A Landau-level droplet of 16 bosons at L = 27 with contact repulsion: bounds from smaller clusters

16 bosons in the plane are restricted to one Landau level, with orbitals of angular momentum 0, 1, 2, … and total angular momentum L = 27, which leaves 2,871 states. A pair of relative angular momentum m (even) has the energy V_m = 1 at m = 0 and 0 beyond. Bound the least interaction energy E.

Bounds are rounded outwards (lower ones down, upper ones up), the certificate's constant down, and the first term of each S(x) up. Gaps come from the printed numbers.

The energy is Σ V_m n_m, where n_m ≥ 0 is the mean number of pairs with that m, so conditions on the n_m bound it from below. The m of the 120 pairs sum to 16/2 times the part of L that isn't in the centre of mass, so Σ m n_m ≤ 16·27/2 = 216, a mean m ≤ 9/5. The optimum, on the convex hull of V_m, is n₀ = 12 and n₂ = 108, with V₀ = 1 and V₂ = 0, so E ≥ 12·1 + 108·0 → 12.00.

The guiding-centre structure factor at wave number √x is a mean square. Averaged over directions, that says S(x) = 8 exp(x/2) + Σ n_m L_m(x) ≥ 0, with Laguerre's L_m. With the first term rounded up, that optimum has S(1.5) ≈ 16.94 + 12·1.000 + 108·(−0.875) ≈ −65.6. Imposing it at 19 points up to x = 5 gives 37.96, at n₀ ≈ 37.96, n₂ ≈ 69.05 and n₆ ≈ 12.98 (rounded afterwards). The rounded certificate is V_m ≥ 0.604 − 0.129 m + 0.396 L_m(1.5) for m = 0, 2, …, 26, so E ≥ 120·0.604 − 0.129·216 − 0.396·16.94 ≥ 37.90. The unrounded certificate, which isn't printed, proves the stronger 37.96.

Clusters give another bound. Let e_k(M) be the least energy of k particles with angular momentum M. Any k of the 16 have the same energy per pair as the whole, and a mean internal M ≤ 27(k − 1)/15, so the lower convex hull of e_k over all M ≤ 27 bounds that energy. Only M near the mean are listed, but the hull also takes in the others, bounded by diagonalization or by the hull for k − 1.
k = 3, mean M ≤ 18/5: for M = 0 to 8, e₃ ≥ 3, 3, 1.5, 0.75, 0.75, 0.75, 0, 0, 0. The one internal state at M = 3 has (3 V₀ + 9 V₂)/4. The hull rests on M = 3 and 6, so E ≥ (120/3)·[(4/5)·0.75 + (1/5)·0] ≥ 24.00.
k = 4, mean M ≤ 27/5: for M = 1 to 10, e₄ ≥ 5.9999, 4, 3, 2, 1.9999, 1.3818, 1.3749, 0.6635, 0.6635, 0.6635. The hull rests on M = 4 and 8, so E ≥ (120/6)·[(13/20)·2 + (7/20)·0.6635] ≥ 30.64.
k = 5, mean M ≤ 36/5: for M = 3 to 12, e₅ ≥ 6.25, 5, 3.75, 3.7499, 3.547, 2.3764, 2.2579, 1.8005, 1.8005, 1.2296. The hull rests on M = 5 and 8, so E ≥ (120/10)·[(4/15)·3.75 + (11/15)·2.3764] ≥ 32.91.
k = 6, mean M ≤ 9: for M = 4 to 14, e₆ ≥ 9, 7.5, 6, 5.9999, 5.2123, 4.5863, 3.87, 3.8344, 3.1281, 3.1281, 2.6938. The hull rests on M = 6 and 10, so E ≥ (120/15)·[(1/4)·6 + (3/4)·3.87] ≥ 35.22.
k = 7, mean M ≤ 54/5: for M = 6 to 15, e₇ ≥ 10.5, 8.75, 8.7499, 8.1539, 6.9697, 6.4215, 5.7553, 5.7553, 4.9103, 4.4471. The hull rests on M = 7 and 12, so E ≥ (120/21)·[(6/25)·8.75 + (19/25)·5.7553] ≥ 36.99.
k = 8, mean M ≤ 63/5: for M = 8 to 17, e₈ ≥ 12, 11.9999, 11.2385, 10.0995, 9.2296, 8.8555, 7.9276, 7.673, 7.0568, 6.7422. The hull rests on M = 12 and 14, so E ≥ (120/28)·[(7/10)·9.2296 + (3/10)·7.9276] ≥ 37.88.

From above, the best single configuration, in the orbitals 0⁷ 3⁹ (exponents are occupations), has n₀, n₂, …, n₁₄ ≈ 48.00, 54.00, 6.75, 11.25, 0, 0, 0, 0 and, from all its unrounded n_m, E ≤ 48.00. Diagonalization gives 41.98, 58.29, 10.09, 9.03, 0.60, 0.01, 0.0009, 4×10⁻⁶ and E ≤ 41.99.
bound | largest matrix | E ≥ | gap/41.99 | time
pairs | 1 | 12.00 | 71% | –
pairs and S(x) | 1 | 37.96 | 9.6% | 10 ms
k = 3 | 10 | 24.00 | 43% | 10 ms
k = 4 | 23 | 30.64 | 27% | 10 ms
k = 5 | 47 | 32.91 | 22% | 20 ms
k = 6 | 90 | 35.22 | 16% | 20 ms
k = 7 | 364 | 36.99 | 12% | 70 ms
k = 8 | 1090 | 37.88 | 9.8% | 1 s

For L = 24 to 29, the best of these methods, rerun at each L, put E in [41.93, 45.59], [40.54, 44.45], [39.18, 42.83], [37.96, 41.99], [36.93, 40.32], [35.90, 39.89].